A moment bootstrap for the t–J model on the chain of edge-sharing hexagons at n = 3/4

Spin-½ electrons move on an infinite one-dimensional lattice with sites A, B, C and D in each cell, and the operators c are projected so that no site is doubly occupied. Each cell's bonds, with the far end's cell offset in brackets, are of two types:
  α (legs): A–B, C–D, B–A(1), D–C(1), with t = 1, J = 0.2
  β (rungs): A–C, with t = 1.5, J = 0.45
Coordination numbers are 3 for A and C, and 2 for B and D.

  H = Σ_bonds [−t T_ij + J(S_i·S_j − (1/4) n_i n_j)],

with T_ij = Σ_σ (c†_iσ c_jσ + h.c.), n_i = n_i↑ + n_i↓ and S_i the spin at i. There are n = 3/4 electrons per site, or 3 per cell, and e is the ground-state energy per site. Which families of operators raise the lower bound on e most?

Bounds on e are rounded outwards (lower ones down, upper ones up). Gaps and percentages come from the rounded bounds.

For any operators O_a, the matrix ⟨O_a† O_b⟩ is positive semidefinite. The expectation values (moments) of a ground state averaged over the symmetries of H obey this. So the least energy of all symmetric moments that do, and that have the given density, is a lower bound, which a sum of squares certifies. Sites are named by position, so B1 is site B of cell 1. The equations of motion
  [c↑(A1), H] = −[c↑(B0) + c↑(B1)] − 1.5 c↑(C1) − 0.05 [n(B0) + n(B1)] c↑(A1) + 0.1([S(B0) + S(B1)]·σ c(A1))↑ + 0.5 n(A1) [c↑(B0) + c↑(B1)] − (S(A1)·σ [c(B0) + c(B1)])↑ − 0.1125 n(C1) c↑(A1) + 0.225(S(C1)·σ c(A1))↑ + 0.75 n(A1) c↑(C1) − 1.5(S(A1)·σ c(C1))↑,
  [c↑(B0), H] = −[c↑(A0) + c↑(A1)] − 0.05 [n(A0) + n(A1)] c↑(B0) + 0.1([S(A0) + S(A1)]·σ c(B0))↑ + 0.5 n(B0) [c↑(A0) + c↑(A1)] − (S(B0)·σ [c(A0) + c(A1)])↑
suggest which O to try, with σ the Pauli matrices.

Positive density matrices on single bonds, kept throughout, give e ≥ −0.8607. At that optimum the amplitudes g = ⟨c†_i↑ c_j↑⟩ around site A have Σg² = 2 × 0.121² + 0.157² ≈ 0.054, within Pauli's limit ⟨n↑⟩(1 − ⟨n↑⟩) = 0.343 × 0.657 ≈ 0.225. Operators are taken from windows: those of radius 0 to 7, counted in bonds, around the site A0 hold 1, 4, 8, 12, 16, 20, 24 and 28 sites. Taking as O every c_i and c†_i in the largest window gains nothing at this precision. That optimum has Σg² = 2 × 0.121² + 0.157² ≈ 0.054. The site is empty, spin up or spin down with probabilities 0.313, 0.3435 and 0.3435, and Cauchy–Schwarz limits Σg² to 0.313 × 0.3435 ≈ 0.108.

Upper bounds come from trial states. Uncorrelated sites, filled at random, have energy −45/1024. A Fermi sea with one fixed spin direction on each site (a net spin of 0.38 per site) gives e ≤ −0.5693. Matrix-product states of bond dimension 16, 40 and 100 give e ≤ −0.6701, −0.6739 and −0.6750. A gap is the distance from a lower bound to −0.6750, relative to the energy −45/1024 + 0.6750 ≈ 0.6311 gained over the uncorrelated sites.

Each round now tries every remaining family and keeps the best. One-site operators fill the window of radius 3, and the others that of radius 2, which has 7 bonds. Here a pair i, j is a bond; a triple i, j, k is any three connected sites; l is two bonds from i; ñ_i = n_i − 2/3. Adjoints and all spin components are included. The 5-site ρ is the density matrix of the sites A0 B0 C0 A1 C1. A ground state also has ⟨[H, O]⟩ = 0, which is tried for number-conserving O of low degree whose equation needs no new moments. Trials above a size limit were skipped. Each entry is the rise of the rounded lower bound, in percent of the distance 0.1857 from −0.8607 to the upper bound, and 0 stands for anything under 0.05.
family | new moments at first | round 1 | round 2 | round 3 | round 4 | round 5 | round 6
{n_i, S_i, c†_i c_j} | 100 | 44.7 | 6.1 | 0.9 | 0.2 | 0 | 0
c_i c_j | 20 | 0 | 4.8 | 0 | 0 | 0 | 0
ñ_i c_j | 105 | 0 | 6.1 | 1.2 | 1.8 | kept | kept
S_i c_j | 132 | 63.5 | kept | kept | kept | kept | kept
S_i S_j | 27 | 8.1 | 0 | 0 | 0 | 0 | 0
c†_i c_j c_k | 547 | 0 | 6.8 | 4.8 | kept | kept | kept
c_i c_j c_k | 105 | 0 | 0 | 0 | 0.9 | 0.2 | kept
S_i c_l | 234 | 0 | 3.6 | 2.2 | 1.5 | not tried | not tried
S_i S_l | 54 | 0 | 0 | 0 | 0 | 0 | 0
5-site ρ | 300 | 60.9 | 8.1 | kept | kept | kept | kept
⟨[H, O]⟩ = 0 | 0 | no equations | no equations | no equations | 0 | 0.1 | 0.1
Once S_i c_j is in, the gain from c†_i c_j c_k grows from 0% to 6.8%. Once S_i c_j is in, the gain from ñ_i c_j grows from 0% to 6.1%. Most of what 5-site ρ offered in round 1 is also supplied by S_i c_j. Most of what {n_i, S_i, c†_i c_j} offered in round 1 is also supplied by S_i c_j.

In the ladder each row adds to those above it. The last columns are some uncertified means at one optimum. Sums and limits use their unrounded values.
added | moments | largest matrix | seconds for this solve alone | lower bound | gap | T_ij on α | S_i·S_j on α | n_i n_j on α | T_ij on β | S_i·S_j on β | Σg² | its Cauchy–Schwarz limit
bonds only | 8 | 2 | <0.1 | −0.8607 | 29% | 0.484 | −0.375 | 0.500 | 0.627 | −0.280 | 0.054 | 0.108
c_i | 47 | 28 | <0.1 | −0.8607 | 29% | 0.484 | −0.375 | 0.500 | 0.627 | −0.280 | 0.054 | 0.108
S_i c_j | 179 | 42 | <0.1 | −0.7428 | 11% | 0.435 | −0.172 | 0.500 | 0.593 | −0.139 | 0.046 | 0.108
5-site ρ | 456 | 42 | 0.3 | −0.7277 | 8.4% | 0.430 | −0.161 | 0.512 | 0.563 | −0.153 | 0.043 | 0.107
c†_i c_j c_k | 1106 | 90 | 2 | −0.7188 | 6.9% | 0.418 | −0.175 | 0.519 | 0.566 | −0.143 | 0.042 | 0.108
ñ_i c_j | 1319 | 104 | 2 | −0.7155 | 6.4% | 0.414 | −0.171 | 0.521 | 0.573 | −0.136 | 0.042 | 0.108
c_i c_j c_k | 1327 | 104 | 3 | −0.7151 | 6.4% | 0.414 | −0.171 | 0.521 | 0.574 | −0.134 | 0.042 | 0.108
⟨[H, O]⟩ = 0 | 1327 | 104 | 4 | −0.7149 | 6.3% | 0.414 | −0.171 | 0.521 | 0.571 | −0.134 | 0.042 | 0.108
all the others at once | 1947 | 124 | 6 | −0.7129 | 6.0% | 0.414 | −0.168 | 0.520 | 0.569 | −0.134 | 0.042 | 0.108
A spin with three neighbours has Σ_j S_i·S_j ≥ −1.25. In the row 'c_i', site A holds a spin with probability 0.687, which allows −0.859, yet the sum is −1.030. The later rows respect this to 0.01 at that site.

From the bound −0.7149 after round 6, leaving out c_i costs 0.0107; c†_i c_j c_k costs 0.0101; S_i c_j costs 0.0090; ñ_i c_j costs 0.0023; 5-site ρ costs 0.0014; c_i c_j c_k costs 0.0004; ⟨[H, O]⟩ = 0 costs 0.0002.

The gap 0.0379 of the best bound splits among the terms of H by the difference of their uncertified means:
term | coefficient per site | mean in the bound | in the best trial state | part of the gap
T_ij on α bonds | −1 | 0.4136 | 0.3723 | 0.041
S_i·S_j on α bonds | 0.2 | −0.1680 | −0.1310 | 0.007
n_i n_j on α bonds | −0.05 | 0.5201 | 0.5231 | −0.0002
T_ij on β bonds | −0.375 | 0.5694 | 0.6024 | −0.012
S_i·S_j on β bonds | 0.1125 | −0.1345 | −0.1272 | 0.001
n_i n_j on β bonds | −9/320 | 0.3906 | 0.3624 | 0.001

Result: −0.7129 ≤ e ≤ −0.6750, a gap of 6.0%. The best mean-field energy found, −0.5693, is too high by 0.1057 to 0.1436.